Exactly solvable pieces for the SU(3) Heisenberg model on a six-coordinated hexagonal net, J = (1, 1, 1/4)

SU(3) spins, each with three colours, sit on an infinite six-coordinated hexagonal net. Its 3D cell has six sites (A1 to A6), and A1(0,0,1) is A1 shifted by (0,0,1) cells. Each cell's 18 bonds form three symmetry classes:
class 1, J₁ = 1: A1–A1(0,0,1), A2–A2(0,0,1), A3–A3(0,0,1), A4–A4(0,0,1), A5–A5(0,0,1), A6–A6(0,0,1) (making chains)
class 2, J₂ = 1: A1–A3, A1–A3(0,0,1), A2–A5, A2–A5(0,0,−1), A4–A6(1,0,0), A4–A6(1,0,−1) (making chains)
class 3, J₃ = 1/4: A1–A2, A1–A4(0,0,1), A2–A4, A3–A5(0,−1,−1), A3–A6(0,−1,0), A5–A6 (making chains)
H = Σ J Pᵢⱼ counts each bond once, and Pᵢⱼ swaps two sites' colours. Bound the ground-state energy per site, e.

Decimal bounds are rounded outwards (lower ones down, upper ones up). Gaps and percentages come from the printed numbers.

Let pₖ be the mean of ⟨P⟩ over class k. The classes have 1, 1 and 1 bonds per site, so e = p₁ + p₂ + (1/4)p₃. An operator inequality on a small piece, averaged over its symmetry copies, constrains p₁, p₂ and p₃ in any state. Minimizing e under such constraints gives a lower bound. A piece's sites are numbered as listed. The sum C of all swaps within a set equals Σ (column − row) over the boxes of its Young diagram, which has at most three rows, and subsets' diagrams combine by the Littlewood–Richardson rule. Diagrams are given by row lengths, in the order of the C terms.

Single bonds allow −1 ≤ p₁, p₂, p₃ ≤ 1, so e ≥ −9/4, with the optimum p = (−1, −1, −1).

Stars.
(a) On the four-arm star {A1, A3, A1(0,0,1), A1(0,0,−1), A3(0,0,1)}, P₁₂+P₁₃+P₁₄+P₁₅ = C(1…5) − C(2…5) has minimum −2, at [2,2,1] [2,2] (C = −2, 0) and [3,1,1] [3,1] (C = 0, 2), and next −1, at [4,1] [4] (C = 5, 6). Its bonds 1–3, 1–4 (class 1) and 1–2, 1–5 (class 2) give 2p₁ + 2p₂ ≥ −2, which the last optimum's −4 violates.
(b) On the six-arm star {A1, A2, A3, A1(0,0,1), A1(0,0,−1), A3(0,0,1), A4(0,0,1)}, P₁₂+P₁₃+P₁₄+P₁₅+P₁₆+P₁₇ = C(1…7) − C(2…7) has minimum −2, at [3,3,1] [3,3] (C = 1, 3), [4,2,1] [4,2] (C = 3, 5) and [5,1,1] [5,1] (C = 7, 9), and next −1. Its bonds 1–4, 1–5 (class 1), 1–3, 1–6 (class 2) and 1–2, 1–7 (class 3) give 2p₁ + 2p₂ + 2p₃ ≥ −2, which the last optimum's −6 violates.
By (a) and (b), e = (3/8)(2p₁ + 2p₂) + (1/8)(2p₁ + 2p₂ + 2p₃) ≥ −3/4 − 1/4 = −1, now at p = (−1, 0, 0).

Simplices gain nothing, as p = (−1, 0, 0) still satisfies the one inequality kept for these pieces: p₁ + 2p₂ ≥ −3, from equal weights on the triangle {A1, A3, A3(0,0,1)}.

Complete multipartite pieces.
(c) On the square {A1, A3, A1(0,0,−1), A3(0,0,1)} (opposite corners first), P₁₃+P₁₄+P₂₃+P₂₄ = C(1…4) − C(3,4) − C(1,2) has minimum −2, at [2,1,1] [2] [1,1] (C = −2, 1, −1) and [2,2] [2] [2] (C = 0, 1, 1), up to swapping like groups of sites, and next 0, for example at [2,1,1] [1,1] [1,1] (C = −2, −1, −1). Its bonds 1–3, 2–4 (class 1) and 1–4, 2–3 (class 2) give 2p₁ + 2p₂ ≥ −2, which the last optimum's −2 just meets.
They gain nothing, as p = (−1, 0, 0) still satisfies all 4 inequalities kept for these pieces. The others aren't listed here.

Pieces with weighted inner bonds gain nothing, as p = (−1, 0, 0) still satisfies all 23 inequalities kept for these pieces, which aren't listed here.

Trial states give upper bounds.
A group of n sites, antisymmetrized in n colours, has P = −1 inside. Between groups of n and m sites with s colours in common, ⟨P⟩ = s/(nm).
Colour {A1, A3, A1(0,0,−1)} with 1,2,3, {A2, A2(0,0,−1), A5(0,0,−1)} with 1,2,3, {A4, A4(0,0,1), A6(1,0,0)} with 1,2,3, {A5, A2(0,0,1), A5(0,0,1)} with 1,2,3, {A6, A6(0,0,1), A4(−1,0,1)} with 1,2,3 and {A1(0,0,1), A3(0,0,1), A3(0,0,2)} with 1,2,3, and repeat by (1,0,1), (0,1,1) and (0,0,3). Then p₁ = (6 × (−1) + 12 × 1/3)/18 = −1/9, p₂ = (12 × (−1) + 6 × 1/3)/18 = −5/9 and p₃ = 1/3, so e ≤ −7/12 < −0.5833.
Random colours have e = 3/4, and the trial state gains 4/3 on that.

Each row keeps the pieces above it, except in the last column. Gaps run from the exact fractions above to the −7/12 of the trial state, relative to that gain.
pieces added | inequalities kept for these pieces (the strongest for each left side) | e ≥ | gap | e ≥ from these and single bonds
single bonds | 6 | −2.2500 | 125% | −2.2500
stars | 16 | −1.0000 | 31% | −1.0000
simplices | 1 | −1.0000 | 31% | −2.2500
complete multipartite pieces | 4 | −1.0000 | 31% | −1.1667
pieces with weighted inner bonds | 23 | −1.0000 | 31% | −1.2500
The last column also rests on:
  p₁ + 3p₃ ≥ −2, from equal weights on the square {A1, A4, A2, A1(0,0,−1)} (opposite corners first)
  3p₁ + 4p₂ + p₃ ≥ −4, from weights 2 (3–4, 3–5) and 1 (1–2, 1–3, 1–4, 1–5) on the 5-site piece {A1, A2, A3(0,0,1), A3, A1(0,0,1)}
  for complete multipartite pieces, e = (1/12)p₂ + (11/24)(2p₁ + 2p₂) + (1/12)(p₁ + 3p₃) ≥ −1/12 − 11/12 − 1/6 = −7/6
  for pieces with weighted inner bonds, e = (1/4)p₁ + (1/4)(3p₁ + 4p₂ + p₃) ≥ −1/4 − 1 = −5/4
Of the inequalities kept in all rows together, 38 aren't printed above, as no bound in the table needs them.

So −1.0000 ≤ e ≤ −0.5833. The trial state leaves slack 2/3 in (a) and 4/3 in (b). Multiplied by 3/8 and 1/8, that is 60% and 40% of the gap of 5/12. With e ≤ −7/12, single bonds and the lettered inequalities force p₁ ≤ 0.556; p₂ ≤ 0.556; p₃ ≥ −0.556.

With unweighted pieces alone, the bound depends on the number of colours as follows:
colours | inequalities that decide | e ≥
2 | 2p₁ ≥ −1 (two-arm star); 2p₁ + 2p₃ ≥ −1 (four-arm star); p₁ + 2p₂ ≥ 0 (triangle) | −1/4
3 | 2p₁ + 2p₂ ≥ −2 (four-arm star); 2p₁ + 2p₂ + 2p₃ ≥ −2 (six-arm star) | −1
4 | 2p₁ + 2p₂ ≥ −3 (four-arm star); 2p₁ + 2p₂ + 2p₃ ≥ −3 (six-arm star) | −3/2
5 | p₁ ≥ −1 (bond); p₂ ≥ −1 (bond); 2p₁ + 2p₂ + 2p₃ ≥ −4 (six-arm star) | −2
6 | p₁ ≥ −1 (bond); p₂ ≥ −1 (bond); 2p₁ + 2p₂ + 2p₃ ≥ −5 (six-arm star) | −17/8
8 | p₁ ≥ −1 (bond); p₂ ≥ −1 (bond); p₃ ≥ −1 (bond) | −9/4